Three strictly correlated electrons in a dome-shaped dot with a dome-shaped core

In the continuous plane, three electrons have a density ρ that is the sum of a part ∝ (1 − r²/4) for r < 2, holding 1, and a part ∝ (1 − r²/36)² for r < 6, holding 2. Pairs at distance d repel with w = 1/√(d² + 1). V is the least mean repulsion of any plan, a joint distribution of the 3 positions with density ρ.

Bounds on V are rounded outwards (lower ones down, upper ones up), and percentages come from the printed numbers.

A first bound uses only ∫r²ρ = 1·(4/3) + 2·9 = 58/3. As Σ_{i<j} d² = 3Σ|r_i|² − |Σr_i|², the mean d² of the 3 pairs is at most 1·(58/3) ≈ 19.3, and since w is falling and convex in d², V is at least 3 times w at that d²: V ≥ 0.665.

Upper bounds. The mean number N(r) within r is 1, 2 at r = 1.36, 2.73. Cut ρ into 1200 thin annuli of equal weight, deal them into 400 equally likely configurations, optimize each one's angles and rotate it at random. Placing electrons at N(r) = t, 1 + t, 2 + t for 0 < t < 1 gives V ≤ 0.82070, the zigzag t, 2 − t, 2 + t gives 0.79592, and annealing the deal gives 0.79493 (1 s).

Lower bounds. Suppose w ≥ g = u(r) + u(r′) + Σ_{l≤L} K_l(r, r′) cos lθ at all radii and mutual angles θ, where each kernel K_l is positive semidefinite. Summed over all pairs and self-pairs, its term is a sum of squared multipole moments, which average at least those of ρ (zero for l > 0). So V ≥ 2∫ρu + ½∬ρρK₀ − ½Σ∫ρK_l(r, r). A semidefinite program finds g in 16 radial splines, and interval arithmetic checks it everywhere, lowering it slightly where needed. Gaps to the best plan are relative to its repulsion:
L | unknowns | V ≥ | gap | time | g at r = r′ = 1.9
0 | 136 | 0.72748 | 8.5% | 4 s | 0.254
1 | 272 | 0.79456 | 0.047% | 6 s | 0.333 + 0.085 cos θ
2 | 408 | no gain | 0.047% | 7 s | 0.332 + 0.084 cos θ
3 | 544 | no gain | 0.047% | 9 s | 0.333 + 0.085 cos θ
Terms of g under 0.0005 in size are left out.

So 0.79456 ≤ V ≤ 0.79493. What follows is uncertified.

The bound's derivative approximates the Kantorovich potential v = δV/δρ; a trap −v would balance the repulsion. The last three columns are averages over the best plan, for an electron at r and for the count within r:
r | N(r) | ρ | v − v(4.4) | outward force | distance to nearest neighbour | count's variance
0.56 | 0.20 | 0.20 | 0.462 | 0.10 | 2.8 | 0.16
1 | 0.60 | 0.17 | 0.409 | 0.14 | 2.5 | 0.24
1.3 | 0.94 | 0.14 | 0.367 | 0.14 | 2.5 | 0.13
1.5 | 1.16 | 0.12 | 0.337 | 0.15 | 2.5 | 0.31
1.9 | 1.53 | 0.058 | 0.278 | 0.15 | 2.7 | 0.25
2.4 | 1.81 | 0.037 | 0.207 | 0.14 | 2.8 | 0.33
2.9 | 2.10 | 0.031 | 0.144 | 0.12 | 3.1 | 0.23
3.4 | 2.37 | 0.024 | 0.0888 | 0.10 | 3.5 | 0.23
4.4 | 2.80 | 0.011 | 0 | 0.076 | 4.7 | 0.16

How closely the rounded series for g follow w at r = r′ = 1.9:
θ | w | L = 1 | L = 2 | L = 3
15° | 0.896 | 0.415 | 0.413 | 0.415
30° | 0.713 | 0.407 | 0.405 | 0.407
45° | 0.567 | 0.393 | 0.391 | 0.393
60° | 0.466 | 0.376 | 0.374 | 0.376
75° | 0.397 | 0.355 | 0.354 | 0.355
90° | 0.349 | 0.333 | 0.332 | 0.333
105° | 0.315 | 0.311 | 0.310 | 0.311
120° | 0.291 | 0.291 | 0.290 | 0.291
150° | 0.263 | 0.259 | 0.259 | 0.259
180° | 0.254 | 0.248 | 0.248 | 0.248

Each program's dual is a relaxed pair distribution. In any plan 3 + 2⟨Σ_{i<j} cos lθ⟩ is a mean square, but these distributions need to keep it nonnegative only for l ≤ L:
l | L = 1 | L = 2 | L = 3 | plan
1 | 0.2 | 0.2 | 0.2 | 0.2
2 | 0.7 | 0.7 | 0.7 | 0.5
3 | 7 | 7 | 7 | 7
4 | 1.0 | 1.0 | 1.0 | 2.4
5 | 2.4 | 2.3 | 2.4 | 1.7
6 | 4 | 4 | 4 | 3

Some of the plan's configurations, as radii and angles from the outermost, with their repulsion before rounding:
3.2 at 0°, 2.7 at 140°, 0.39 at 260°: repulsion 0.787
2.7 at 0°, 2.7 at 126°, 0.69 at 244°: repulsion 0.827
3.8 at 0°, 1.8 at 119°, 0.91 at 261°: repulsion 0.798
4.4 at 0°, 1.5 at 111°, 1.1 at 260°: repulsion 0.775
4.0 at 0°, 1.4 at 108°, 1.3 at 254°: repulsion 0.795